Ising model on the chain: how to share the energy among clusters

The infinite chain has a site at every integer x, and R is the distance between two sites. Each site has a spin σ = ±1, and H = Σ J σᵢσⱼ − Σ h σᵢ, counting each pair once, with couplings labelled by symmetry class.

class | R² | example | pairs per site
1 | 1 | 0 to 1 | 1
2 | 4 | 0 to 2 | 1
3 | 9 | 0 to 3 | 1
5 | 25 | −4 to 1 | 1

Bound the ground-state energy per site, E₀, for (J₁, J₂, J₃, J₅, h) = (−6, 1, 1, 1, 1), (6, 2, 1, −1, 6) and (10, 4, 2, 1, 13).

Lower bounds given as decimals are rounded down. Gaps come from the printed bounds.

With spatial averages M = ⟨σ⟩ and C = ⟨σᵢσⱼ⟩, the energy per site is E = J₁C₁ + J₂C₂ + J₃C₃ + J₅C₅ − hM. If a cluster's energy ε averages to E over its symmetry images, then E₀ ≥ min ε. Equal shares divide each coefficient by the number of such terms in the cluster. Optimized shares, from a linear program, move weight between terms that are congruent under the lattice's symmetries. Consistent marginals also allow differences of congruent products that are not in H, which average to zero too. Every bound is checked exactly on all states. The clusters need not be nested, and a site's letter also stands for its value.

sites | cluster | terms in M, C₁, C₂, C₃, C₅ | states up to symmetry
4 | a at −2, b at 0, c at 1, d at 3 | 4, 1, 2, 2, 1 | 10
5 | a at −3, b at −2, c at 0, d at 2, e at 3 | 5, 2, 2, 2, 2 | 20
7 | a at −2, b at −1, c at 0, d at 1, e at 2, f at 3, g at 4 | 7, 6, 5, 4, 2 | 72
9 | a at −3, b at −2, c at −1, d at 0, e at 1, f at 2, g at 3, k at 4, l at 5 | 9, 8, 7, 6, 4 | 272
10 | a at −4, b at −3, c at −2, d at −1, e at 0, f at 1, g at 2, k at 3, l at 4, m at 5 | 10, 9, 8, 7, 5 | 528

The 4-site cluster can be checked by hand. The table below lists its states up to symmetry, with their sums of the terms in M, C₁, C₂, C₃, C₅, and their energies.
For (−6, 1, 1, 1, 1), equal shares for (M, C₁, C₂, C₃, C₅) are (−1/4, −6, 1/2, 1/2, 1), which gives ε₁ ≥ −15/2. Adding −(1/12)(a + d) + (1/12)(b + c), which averages to 0, gives ε₁′ ≥ −22/3.
For (6, 2, 1, −1, 6), equal shares are (−3/2, 6, 1, 1/2, −1), which gives ε₂ ≥ −10. Adding (3/2)(a + d) − (3/2)(b + c), which averages to 0, gives ε₂′ ≥ −7.
For (10, 4, 2, 1, 13), equal shares are (−13/4, 10, 2, 1, 1), which gives ε₃ ≥ −31/2. Adding (5/4)(a + d) − (5/4)(b + c), which averages to 0, gives ε₃′ ≥ −13.

abcd | sums of its terms | 4ε₁ | 3ε₁′ | 2ε₂ | ε₂′ | 4ε₃ | ε₃′
++++ | 4, 1, 2, 2, 1 | −16 | −12 | 4 | 2 | 16 | 4
+++− | 2, 1, 0, 0, −1 | −30 | −22 | 8 | 1 | 10 | 0
++−+ | 2, −1, 0, 0, 1 | 26 | 19 | −20 | −7 | −62 | −13
++−− | 0, −1, 2, −2, −1 | 20 | 15 | −8 | −4 | −36 | −9
+−+− | 0, −1, −2, 2, −1 | 20 | 15 | −12 | −6 | −52 | −13
+−−+ | 0, 1, −2, −2, 1 | −28 | −22 | 4 | 8 | 20 | 10
+−−− | −2, 1, 0, 0, −1 | −26 | −20 | 20 | 13 | 62 | 18
−++− | 0, 1, −2, −2, 1 | −28 | −20 | 4 | −4 | 20 | 0
−+−− | −2, −1, 0, 0, 1 | 30 | 23 | −8 | −7 | −10 | −5
−−−− | −4, 1, 2, 2, 1 | −8 | −6 | 28 | 14 | 120 | 30

For (−6, 1, 1, 1, 1), take σ = −1 only where x ≡ 0, 1, 2, 3, 4 mod 10 (10-site cell). Its moments (M, C₁, C₂, C₃, C₅) are (0, 3/5, 1/5, −1/5, −1), so E₀ ≤ −23/5. The table gives a lowest state of each cluster under equal shares, and its lower bounds. Gaps, in brackets, are relative to the ordering energy (a uniformly random configuration’s energy minus this one’s), 23/5. Consistent marginals gain nothing over optimized shares on these clusters.

sites | lowest state | equal | optimized
4 | +++− | −15/2 (63%) | −22/3 (59%)
5 | ++−++ | −38/5 (65%) | −22/3 (59%)
7 | ++++−−− | −381/70 (18%) | −23/5
9 | +++++−−−− | −653/126 (13%) | −23/5
10 | +++++−−−−− | −211/42 (9.2%) | −23/5

So E₀ = −23/5. On 4 sites equal shares pick +++−, which, averaged over the cluster's symmetries, gives ⟨b⟩ = 1 but ⟨a⟩ = 0, although these are congruent.

For (6, 2, 1, −1, 6), take σ = −1 only where x ≡ 0, 2 mod 5 (5-site cell). Its moments are (1/5, −3/5, 1/5, 1/5, 1), so E₀ ≤ −26/5. Gaps, in brackets, are relative to the ordering energy, 26/5. Consistent marginals gain nothing over optimized shares on these clusters.

sites | lowest state | equal | optimized
4 | ++−+ | −10 (92%) | −7 (35%)
5 | +−++− | −41/5 (58%) | −7 (35%)
7 | +−+−++− | −191/35 (4.9%) | −26/5
9 | ++−+−++−+ | −113/21 (3.5%) | −26/5
10 | +−+−++−+−+ | −631/105 (16%) | −26/5

So E₀ = −26/5.

For (10, 4, 2, 1, 13), take σ = −1 only where x ≡ 0 mod 2 (2-site cell). Its moments are (0, −1, 1, −1, −1), so E₀ ≤ −9. Gaps, in brackets, are relative to the ordering energy, 9. Consistent marginals gain nothing over optimized shares on these clusters.

sites | lowest state | equal | optimized
4 | ++−+ | −31/2 (72%) | −13 (44%)
5 | +−+−+ | −78/5 (73%) | −13 (44%)
7 | +−+−+−+ | −76/7 (21%) | −9
9 | +−+−+−+−+ | −94/9 (16%) | −9
10 | ++−+−+−+−+ | −9.407 (4.5%) | −9

So E₀ = −9.

The linear programs for the two largest clusters took 0.2 s on 9 sites and 0.6 s on 10 sites.